How many s, p and d electrons does Ge²¹⁺ have?

Ge²¹⁺ (sodium-like germanium) has 11 electrons and a fixed nucleus, with H = Σᵢ(−½∇ᵢ² − 32/rᵢ) + W (continuum, nonrelativistic, atomic units), where W sums 1/rᵢⱼ over 55 pairs. Let n count the electrons with orbital angular momentum l. Bound ⟨n⟩ in an exact ground state, of energy E.

Bounds are rounded outwards (lower ones down, upper ones up). The gap and percentages come from the printed numbers.

The Hartree–Fock determinant [Ne] 3s ²S gives E ≤ −1814.9. So for any number t, a lower bound L on H + tn gives, in the ground state, t⟨n⟩ ≥ L − E ≥ L + 1814.9. Smearing the 11 electrons to Gaussians of width s lowers their repulsion, and their difference from a screening charge (charges q shaped like exp(−r²/a²)) has a positive Coulomb energy. Dropping that square gives Onsager's inequality W ≥ Σᵢu(rᵢ) − D, with u(r) = maxₛ[Σq erf(r/√(a² + s²))/r − 1/(√(2π)s)] and D = ΣΣqq′/√(π(a² + a′²)). That leaves independent electrons, whose lowest levels we add up. At t = 0, (q, a) = (1.8, 0.048), (6.2, 0.15), (2.9, 0.33) gives D ≤ 292.93 (the unrounded sum of self-energies near 26.9, 102, 10.2 and cross terms near 80.0, 17.7, 56.0). At a few radii, with one term for each Gaussian and the smeared electron's self-energy last, adding the terms as rounded:

r | best s | u(r) | screened charge 32 − ru
0.02 | 0.033 | 33.5 + 45.3 + 9.9 − 12.1 = 76.6 | 30.5
0.05 | 0.040 | 26.7 + 43.6 + 9.8 − 10.0 = 70.1 | 28.5
0.1 | 0.058 | 16.9 + 38.5 + 9.5 − 6.9 = 58.0 | 26.2
0.2 | 0.095 | 8.9 + 27.6 + 8.6 − 4.2 = 40.9 | 23.8
0.5 | 0.24 | 3.59 + 12.25 + 5.32 − 1.66 = 19.50 | 22.3
1 | 0.52 | 1.79 + 6.14 + 2.84 − 0.77 = 10.00 | 22.0

Lower bounds on the filled levels of −½∇² − 32/r + u are 1s² −441.52, 2s² −84.64, 2p⁶ −80.18, 3s −32.88, so E ≥ −1566.28 − 292.93 ≥ −1859.3. That gap, 44.4 or 2.4% of the upper bound's size, gets divided by t, so t can't be small, while a large t distorts the atom.

The term tn shifts every level of one l by t, so t > 0 bounds the count from below and t < 0 from above. Each time the screening is refitted and the levels are refilled. An l that the determinant leaves empty is only lowered. The table has the best t of a round series, and, if that gives information, a smaller and a larger one.

l | t | L | count
s | 20 | −1777.7 | ≥ 1.86
s | 50 | −1657.7 | ≥ 3.14
s | 100 | −1549.2 | ≥ 2.65
s | −20 | −1959.2 | ≤ 7.22
s | −50 | −2111.1 | ≤ 5.93
s | −100 | −2523.5 | ≤ 7.09
p | 20 | −1739.2 | ≥ 3.78
p | 50 | −1561.1 | ≥ 5.07
p | 100 | −1530.2 | ≥ 2.84
p | −20 | −1997.7 | ≤ 9.14
p | −50 | −2207.7 | ≤ 7.86
p | −100 | −2649.2 | ≤ 8.35
d | −20 | −1875.4 | ≤ 3.03
d | −50 | −1905.3 | ≤ 1.81
d | −100 | −2298.6 | ≤ 4.84

With the s levels lowered by 50, (q, a) = (1.8, 0.049), (5.8, 0.15), (3.4, 0.41) gives D ≤ 269.45 and, per electron, the lower bounds 1s² −495.06, 2s² −136.53, 3s² −83.36, 2p⁵ −82.35, so H + tn ≥ −1841.65 − 269.45 ≥ −2111.1. Compared with t = 0, the filling has 1 more in 3s, with 1 fewer in 2p. Hence the s count is ≤ (−2111.1 + 1814.9)/(−50) ≤ 5.93.

With the p levels lowered by 50, (q, a) = (1.8, 0.049), (6.3, 0.15), (2.8, 0.34) gives D ≤ 292.35 and, per electron, the lower bounds 1s² −441.68, 2p⁶ −130.20, 2s² −84.67, 3p −81.39, so H + tn ≥ −1915.29 − 292.35 ≥ −2207.7. Compared with t = 0, the filling has 1 more in 3p, with 1 fewer in 3s. Hence the p count is ≤ (−2207.7 + 1814.9)/(−50) ≤ 7.86.

With the d levels lowered by 50, (q, a) = (1.8, 0.048), (6, 0.15), (3.1, 0.3) gives D ≤ 296.14 and, per electron, the lower bounds 1s² −441.24, 2s² −84.33, 2p⁶ −79.86, 3d −78.86, so H + tn ≥ −1609.16 − 296.14 ≥ −1905.3. Compared with t = 0, the filling has 1 more in 3d, with 1 fewer in 3s. Hence the d count is ≤ (−1905.3 + 1814.9)/(−50) ≤ 1.81.

Taking the best rows, and that each count lies between 0 and 11:

l | determinant | certified
s | 2 + 2 + 1 | 3.14 to 5.93
p | 6 | 5.07 to 7.86
d | 0 | 0.00 to 1.81

The lower bounds account for 8.21 of the 11 electrons, or 75%. The table shows a positive mean count for s and p, and leaves that open for d.